Whole electrons as constraints: singlet stannylene (SnH₂) as the Sn–H1 bond stretches, (6e, 6o)

The model geometry, chosen for the singlet, is C2v, with these bond lengths in Å: each Sn–H 1.78. Angle: H1–Sn–H2 90°. From there Sn–H1 is set to r = 1.78, 3.6, 4.5 and 5.7 Å, the pieces moving rigidly. At each point H is the Coulomb Hamiltonian of 6 electrons in the 6 active orbitals of a ¹A′ CASSCF/def2-TZVP (core potential on Sn) solution, with 9 inner orbitals (6 a′, 3 a″) kept full. This finite model is defined by its integrals in double precision, and its lower bounds say nothing about the continuum.

The active orbitals are rotated to diagonalize their Löwdin population on one side of the bond, A (Sn and H2), assigned to A if that exceeds ½, and made natural within each side. At 5.7 Å, A has orbitals 1, 2, 3, 4 and 5 of these (Cs labels):
1 (a′): σ(Sn–H2); Sn 5s 44%, H2 1s 41%
2 (a′): on Sn; Sn 5s 47%, Sn 5p 37%
3 (a′): Sn 5p
4 (a″): Sn 5pπ
5 (a′): σ*(Sn–H2); Sn 5p 47%, H2 1s 42%
6 (a′): H1 1s

E(r) is H's lowest singlet eigenvalue, in millihartree (mEh) from −214.524 hartree, and the stretching energy is E(5.7 Å) − E(1.78 Å). Do the density-matrix lower bounds share out fractions of an electron, and what does it buy to forbid that?

Energy bounds are rounded outwards (lower ones down, upper ones up). The gaps and percentages that follow come from the printed numbers.

⟨H⟩ is linear in the one- and two-electron density matrices (the moments), so its minimum under conditions that every state obeys is a lower bound, here certified in interval arithmetic. The minimizing moments are called the optimum. With annihilators a, occupations n = a†a and their total N, ⟨B†B⟩ ≥ 0 for any linear combination B of monomials aa (D), a†a† (Q) or a†a (G). For aaa (T1) or a†aa (T2), the three-electron terms cancel in ⟨B†B + BB†⟩ ≥ 0. The moments are spin-invariant, and obey the sum rules ⟨X(N − 6)⟩ = ⟨XS_z⟩ = 0 for X = 1 or a†a.

A count K, meaning a sum of occupations with integer coefficients, has integer eigenvalues, so ⟨(K − j)(K − j − 1)⟩ ≥ 0 for every whole j. This cut is linear in the moments. It says that if ⟨K⟩ has the fractional part f, then K's variance is at least f(1 − f), where G only asks for 0.

Full CI gives a numerically exact trial state Ψ, and a stretching energy of 93.177 mEh. Each lower bound below is followed by its gap to the trial energy, as a share of that. N_A counts the active electrons on A, and is listed by its mean and variance (rounded and uncertified).
r | E ≤ | N_A in Ψ | E ≥ by DQG | its N_A | E ≥ by DQG+T1+T2 | its N_A
1.78 Å | 0.033 | 4.912, 0.378 | −2.47 (2.7%) | 4.912, 0.374 | 0.020 (0.014%) | 4.912, 0.378
3.6 Å | 85.339 | 4.967, 0.063 | 80.93 (4.7%) | 4.965, 0.063 | 85.310 (0.031%) | 4.967, 0.063
4.5 Å | 92.288 | 4.997, 0.008 | 87.91 (4.7%) | 4.996, 0.009 | 92.252 (0.039%) | 4.997, 0.008
5.7 Å | 93.210 | 5.000, 0.000 | 88.91 (4.6%) | 5.000, 0.001 | 93.178 (0.034%) | 5.000, 0.000
At 5.7 Å neither optimum clearly breaks the cut for N_A, but other counts can still be too sharp.

At 5.7 Å, Ψ has the leading weights |221001⟩ 0.957, |201201⟩ 0.018, |111021⟩ 0.0061, |021021⟩ 0.0057 (digits are occupations), and the mean occupations 1.97, 1.94, 1.00, 0.05, 0.04, 1.00. The DQG optimum has 1.97, 1.94, 1.00, 0.06, 0.04, 1.00. A search over coefficients 0 and ±1 now adds, at first one at a time, cuts that are violated by over 0.001 (n with no arrow counts both spins). Each line describes the optimum under the cuts above it, only the first few are shown, and a sum marked ≈ was taken before rounding. From DQG, each line's cut is the best of up to six tried.

From DQG, where E ≥ 88.91:
K = n₁↑ + n₂↑ + n₃↑ + n₄↓ + n₅↑ + n₆↑ − n₁↓ − n₂↓ − n₃↓ − n₄↑ − n₅↓ has the mean 0.500 and the variance 0.238, below 0.500×0.500 = 0.250 (in Ψ, 0.500 and 0.250). Imposing ⟨K(K − 1)⟩ ≥ 0 gives E ≥ 88.93, with 0.5% of the gap closed.
K = n₁↑ + n₂↑ + n₄↑ + n₅↓ + n₆↑ − n₁↓ − n₂↓ − n₄↓ − n₅↑ has the mean 0.5001 and the variance 0.2473, below 0.5001×0.4999 = 0.2500 (in Ψ, 0.5001 and 0.2525). Imposing ⟨K(K − 1)⟩ ≥ 0 gives E ≥ 88.94, with 0.7% of the gap closed so far.
K = n₄↑ + n₅↓ + n₆↑ − n₄↓ − n₅↑ has the mean 0.5002 and the variance 0.2476, below 0.5002×0.4998 = 0.2500 (in Ψ, 0.5001 and 0.2529). Imposing ⟨K(K − 1)⟩ ≥ 0 gives E ≥ 88.96, with 1.2% of the gap closed so far.

At 3.6 Å, the orbitals are 1 [σ(Sn–H2), a′], 2 [on Sn, a′], 3 [Sn 5p, a′], 4 [Sn 5pπ, a″], 5 [σ*(Sn–H2), a′] and 6 [H1 1s, a′], with the first 5 on A. Ψ has the leading weights |221001⟩ 0.896, |220002⟩ 0.045, |201201⟩ 0.018, |222000⟩ 0.015, and the mean occupations 1.97, 1.94, 0.97, 0.05, 0.04, 1.03. The DQG optimum has 1.97, 1.93, 0.97, 0.06, 0.04, 1.04.

From DQG, where E ≥ 80.93:
K = n₃↑ + n₅↑ − n₅↓ has the mean 0.4836 and the variance 0.2484, below 0.4836×0.5164 = 0.2497 (in Ψ, 0.4839 and 0.2503). Imposing ⟨K(K − 1)⟩ ≥ 0 gives E ≥ 80.95, with 0.5% of the gap closed.
K = n₁↑ + n₂↑ + n₅↓ has the mean 1.9697 and the variance 0.0282, below 0.9697×0.0303 = 0.0294 (in Ψ, 1.9746 and 0.0254). Imposing ⟨(K − 1)(K − 2)⟩ ≥ 0 gives E ≥ 80.96, with 0.7% of the gap closed so far.

The lower bounds after up to 16 such cuts each (at most 12 a round), with the share of each gap that the cut for N_A alone closes, and that all of them close (– if the search found none violated by over 0.001 at the start, or there was no gap):
r | DQG and cuts | N_A alone | all cuts | DQG+T1+T2 and cuts | N_A alone | all cuts
1.78 Å | −2.47 (2.7%) | – | – | 0.020 (0.014%) | – | –
3.6 Å | 80.96 (4.7%) | – | 0.7% | 85.310 (0.031%) | – | –
4.5 Å | 87.99 (4.6%) | – | 1.8% | 92.252 (0.039%) | – | –
5.7 Å | 88.99 (4.5%) | – | 1.9% | 93.178 (0.034%) | – | –

At 5.7 Å, DQG with cuts (4.4 s, the whole search included) is still looser than DQG+T1+T2 without (1.0 s). In this orbital space the stretching energy is at least 88.91 − 0.033 = 88.877 mEh by DQG, and at least 93.178 − 0.033 = 93.145 by DQG+T1+T2.